Exactly solvable pieces for the SU(3) Heisenberg model on a 1/3-depleted simple cubic lattice, J = (3/4, 2/3, 1)

SU(3) spins, each with three colours, sit on an infinite simple cubic lattice with 1/3 of its sites removed. Its 3D cell has four sites (A, B1, B2, C), and B2(1,0,0) is B2 shifted by (1,0,0) cells. Each cell's eight bonds form three symmetry classes:
class 1, J₁ = 3/4: B1–B2, B1–B2(1,0,0) (making chains)
class 2, J₂ = 2/3: A–B1(0,0,−1), A–B1(−1,0,−1), A–B2, A–B2(−1,0,0) (making one-dimensional strands)
class 3, J₃ = 1: A–C, A–C(0,1,0) (making chains)
H = Σ J Pᵢⱼ counts each bond once, and Pᵢⱼ swaps two sites' colours. Bound the ground-state energy per site, e.

Decimal bounds are rounded outwards (lower ones down, upper ones up). Gaps and percentages come from the printed numbers.

Let pₖ be the mean of ⟨P⟩ over class k. The classes have 1/2, 1 and 1/2 bonds per site, so e = (3/8)p₁ + (2/3)p₂ + (1/2)p₃. An operator inequality on a small piece, averaged over its symmetry copies, constrains p₁, p₂ and p₃ in any state. Minimizing e under such constraints gives a lower bound. A piece's sites are numbered as listed. The sum C of all swaps within a set equals Σ (column − row) over the boxes of its Young diagram, which has at most three rows, and subsets' diagrams combine by the Littlewood–Richardson rule. Diagrams are given by row lengths, in the order of the C terms.

Single bonds allow −1 ≤ p₁, p₂, p₃ ≤ 1, so e ≥ −37/24, with the optimum p = (−1, −1, −1).

Stars.
(a) On the three-arm star {A, B2, C, C(0,1,0)}, P₁₂+P₁₃+P₁₄ = C(1…4) − C(2…4) has minimum −2, at [2,1,1] [2,1] (C = −2, 0), and next −1, at [3,1] [3] (C = 2, 3). Its bonds 1–2 (class 2) and 1–3, 1–4 (class 3) give p₂ + 2p₃ ≥ −2, which the last optimum's −3 violates.
(b) The three-arm star {B1, B2, A(0,0,1), B2(1,0,0)} has the levels of (a). Its bonds 1–2, 1–4 (class 1) and 1–3 (class 2) give 2p₁ + p₂ ≥ −2, which the last optimum's −3 violates.
(c) On the four-arm star {A, B2, C, B1(0,0,−1), C(0,1,0)}, P₁₂+P₁₃+P₁₄+P₁₅ = C(1…5) − C(2…5) has minimum −2, at [2,2,1] [2,2] (C = −2, 0) and [3,1,1] [3,1] (C = 0, 2), and next −1, at [4,1] [4] (C = 5, 6). Its bonds 1–2, 1–4 (class 2) and 1–3, 1–5 (class 3) give 2p₂ + 2p₃ ≥ −2, which the last optimum's −4 violates.
By (a), (b) and (c), e = (1/48)(p₂ + 2p₃) + (3/16)(2p₁ + p₂) + (11/48)(2p₂ + 2p₃) ≥ −1/24 − 3/8 − 11/24 = −7/8, now at p = (−1, 0, −1).

Complete multipartite pieces.
(d) On the square {A, A(1,0,0), B2, B1(0,0,−1)} (opposite corners first), P₁₃+P₁₄+P₂₃+P₂₄ = C(1…4) − C(3,4) − C(1,2) has minimum −2, at [2,1,1] [2] [1,1] (C = −2, 1, −1) and [2,2] [2] [2] (C = 0, 1, 1), up to swapping like groups of sites, and next 0, for example at [2,1,1] [1,1] [1,1] (C = −2, −1, −1). Its four bonds of class 2 give 4p₂ ≥ −2, which the last optimum's 0 satisfies.
They gain nothing, as p = (−1, 0, −1) still satisfies both inequalities kept for these pieces. The other is 2p₁ + 2p₂ ≥ −2, from equal weights on the square {A, B1(−1,0,0), B2, B2(−1,0,0)} (opposite corners first).

Trial states give upper bounds.
A group of n sites, antisymmetrized in n colours, has P = −1 inside. Between groups of n and m sites with s colours in common, ⟨P⟩ = s/(nm).
Colour {A, C(0,1,0)} with 1,2, {B1, B2(1,0,0)} with 1,2, {B2, B1(−1,0,0)} with 2,3, {C, A(0,−1,0)} with 1,3, {B1(0,0,1), B2(1,0,1)} with 1,3 and {C(0,0,1), A(0,−1,1)} with 2,3, and repeat by (2,−1,0), (1,1,0) and (1,0,−1). Then p₁ = (3 × (−1) + 3 × 1/4)/6 = −3/8, p₂ = 1/4 and p₃ = (3 × (−1) + 3 × 1/4)/6 = −3/8, so e ≤ −31/192 < −0.1614.
Colour {A, A(0,1,0), C(0,1,0)} with 1,2,3, {B1, B2, B1(−1,0,0)} with 1,2,3, {C, A(0,−1,0), C(0,−1,0)} with 1,2,3 and {B1(0,0,1), B2(0,0,1), B2(1,0,1)} with 1,2,3, and repeat by (2,−1,0), (1,1,0) and (1,0,−1). Then p₁ = (4 × (−1) + 2 × 1/3)/6 = −5/9, p₂ = 1/3 and p₃ = (4 × (−1) + 2 × 1/3)/6 = −5/9, so e ≤ −19/72 < −0.2638.
Random colours have e = 37/72, and the second state gains 7/9 on that.

Each row keeps the pieces above it, except in the last column. Gaps run from the exact fractions above to the −19/72 of the second state, relative to that gain.
pieces added | inequalities kept for these pieces (the strongest for each left side) | e ≥ | gap | e ≥ from these and single bonds
single bonds | 6 | −1.5417 | 164% | −1.5417
stars | 10 | −0.8750 | 79% | −0.8750
complete multipartite pieces | 2 | −0.8750 | 79% | −1.0209
The last column also rests on:
  for complete multipartite pieces, e = (1/2)p₃ + (7/96)(4p₂) + (3/16)(2p₁ + 2p₂) ≥ −1/2 − 7/48 − 3/8 = −49/48
Of the inequalities kept in all rows together, seven aren't printed above, as no bound in the table needs them.

So −0.8750 ≤ e ≤ −0.2638. The second state leaves slack 11/9 in (a), 11/9 in (b) and 14/9 in (c). Multiplied by 1/48, 3/16 and 11/48, that is 4%, 38% and 58% of the gap of 11/18. With e ≤ −19/72, single bonds and the lettered inequalities force p₁ ≤ 0.852; −0.500 ≤ p₂ ≤ 0.917; p₃ ≤ 0.702.

With unweighted pieces alone, the bound depends on the number of colours as follows:
colours | inequalities that decide | e ≥
2 | p₂ + 2p₃ ≥ −1 (three-arm star); 2p₁ + p₂ ≥ −1 (three-arm star); 2p₂ + 2p₃ ≥ −1 (four-arm star) | −7/16
3 | p₂ + 2p₃ ≥ −2 (three-arm star); 2p₁ + p₂ ≥ −2 (three-arm star); 2p₂ + 2p₃ ≥ −2 (four-arm star) | −7/8
4 | p₁ ≥ −1 (bond); p₃ ≥ −1 (bond); 4p₂ + 2p₃ ≥ −3 (six-arm star) | −25/24
5 | p₁ ≥ −1 (bond); p₃ ≥ −1 (bond); 4p₂ + 2p₃ ≥ −4 (six-arm star) | −29/24
6 | p₁ ≥ −1 (bond); p₃ ≥ −1 (bond); 4p₂ + 2p₃ ≥ −5 (six-arm star) | −11/8
8 | p₁ ≥ −1 (bond); p₂ ≥ −1 (bond); p₃ ≥ −1 (bond) | −37/24